Freezing one spin at a time: a lower bound for a 12-site piece of the triangular lattice in the attractive Hubbard model

The sites, with one orbital each, lie on a triangular grid:

     1
   2   3   4
 5   6   7   8   9
          10  11
            12

The 21 nearest-neighbour bonds are 1–2–3–4, 5–6–7–8–9, 10–11–12, 1–3, 2–5, 2–6, 3–6, 3–7, 4–7, 4–8, 7–10, 8–10, 8–11, 9–11 and 10–12. The Hamiltonian is H = −t Σ hᵢⱼ + U Σ nᵢ↑nᵢ↓, where hᵢⱼ = Σσ (c†ᵢσ cⱼσ + h.c.) hops along a bond. Here t = 1 and U = −2, so energies are in units of t.

We bound E₀, the lowest energy of this finite lattice model with eight electrons, from below using only 12×12 matrices.

Bounds are rounded outwards (lower ones down, upper ones up), unless marked “about”. Gaps and percentages come from the printed numbers.

The one-electron levels are −3.891, −2.935, −1.385, −0.669, −0.618, 0.463, 0.485, 1.363, 1.473, 1.618, 2 and 2.097, so eight free electrons close a shell below a gap of 0.051. Minimizing the one-body part and the interaction separately gives about −25.76. From above, the best determinant found gives −20.729 and a Lanczos vector of spin 0 over 245,025 determinants gives E₀ ≤ −21.214, a correlation energy of 0.485.

Every multiplet has a state with four electrons of each spin. Write H = H↑ + H↓, where H↑ has the up spins' one-body terms and half of the interaction. The down electrons don't move in H↑ (a Falicov–Kimball model), so its minimum is found by freezing them on four sites, lowering those by 1, and filling the lowest four levels. H↓ has the same minimum. There are 495 patterns, in 255 symmetry classes, and all were bounded in interval arithmetic in <0.01 s. These are the lowest eight and the highest two. A bond is cut if just one of its ends holds a frozen electron.

frozen on | equivalent patterns | bonds cut | moving electrons there | energy ≥
{1, 5, 7, 11} | 2 | 13 | 2.27 | −10.8471
{2, 7, 9, 10} | 2 | 13 | 2.22 | −10.8127
{2, 4, 9, 10} | 2 | 13 | 2.25 | −10.8111
{1, 4, 5, 11} | 2 | 11 | 2.19 | −10.7866
{1, 3, 5, 11} | 2 | 11 | 2.15 | −10.7829
{1, 2, 5, 7} | 2 | 9 | 2.12 | −10.7815
{1, 3, 5, 7} | 2 | 10 | 2.12 | −10.7777
{1, 2, 5, 11} | 2 | 8 | 2.12 | −10.7720
{3, 6, 8, 10} | 1 | 14 | 1.94 | −10.4179
{1, 3, 8, 9} | 1 | 10 | 1.73 | −10.4033

With {1, 5, 7, 11} frozen, the filled levels are −4.237, −3.269, −1.915 and −1.425, and the next is −0.702. Before rounding, the filled levels add up to the table's first energy, so E₀ ≥ 2×(−10.8471) = −21.6942. That closes 89% of the distance from −25.76 to the upper bound and leaves 99% of the correlation energy.

Nothing yet makes the frozen and the moving electrons share one density, as the two spins do at Sᶻ = 0 in any multiplet. Adding Σ wᵢ(nᵢ↑ − nᵢ↓) to H↑ and subtracting it from H↓ leaves H unchanged, and keeps the halves mirror images. A moving electron now pays wᵢ and a frozen one −wᵢ. The table gives mean densities per spin and site for the pattern above, each rounded on its own, and tuned values of w, with w₁ = 0.

equivalent sites | frozen | moving | trial state | w
1, 9 | 1/2 | 0.39 | 0.35 | 0
2, 11 | 1/2 | 0.39 | 0.36 | 0.15
3, 8 | 0 | 0.26 | 0.31 | 0.15
4 | 0 | 0.21 | 0.33 | 0.08
5, 12 | 1/2 | 0.38 | 0.32 | 0.11
6, 10 | 0 | 0.23 | 0.31 | 0.15
7 | 1 | 0.50 | 0.38 | 0.08

lowest patterns now | bonds cut | filled levels' sum ≥ | Σw over the pattern | energy ≥
{1, 5, 7, 11} | 13 | −10.4460 | 0.34 | −10.7860
{2, 4, 9, 10} | 13 | −10.4060 | 0.38 | −10.7860
{2, 7, 9, 10} | 13 | −10.4043 | 0.38 | −10.7843
{3, 5, 8, 12} | 14 | −10.2633 | 0.52 | −10.7833
{1, 2, 6, 11} | 10 | −10.3324 | 0.45 | −10.7824
{3, 5, 7, 11} | 14 | −10.2904 | 0.49 | −10.7804

So E₀ ≥ 2×(−10.7860) = −21.5720, and the gap shrinks by 25%, to 74% of the correlation energy. For other U and electron numbers N the same steps give:

U | N | a lowest pattern at w = 0 | bonds cut | E₀ ≥ | with tuned w | E₀ ≤ (determinant)
−4 | 8 | {1, 5, 7, 11} | 13 | −26.705 | −26.603 | −24.264
0.5 | 8 | {1, 3, 5, 6} | 7 | −17.314 | −17.234 | −17.117
2 | 8 | {1, 3, 5, 6} | 7 | −16.247 | −16.034 | −15.368
4 | 8 | {1, 4, 5, 6} | 9 | −15.254 | −14.874 | −13.222
8 | 8 | {1, 4, 5, 6} | 9 | −14.089 | −13.496 | −10.308
16 | 8 | {1, 4, 5, 6} | 9 | −13.040 | −12.435 | −8.012
−2 | 2 | {7} | 5 | −8.244 | −8.099 | −8.023
−2 | 4 | {3, 8} | 10 | −14.872 | −14.638 | −14.449
−2 | 6 | {2, 7, 11} | 13 | −18.922 | −18.557 | −18.111
−2 | 10 | {1, 5, 7, 9, 12} | 13 | −24.465 | −24.138 | −23.343
−2 | 12 | {1, 4, 5, 7, 9, 12} | 14 | −25.812 | −25.434 | −24.518
−2 | 14 | {1, 4, 5, 6, 9, 10, 12} | 15 | −27.129 | −26.480 | −25.809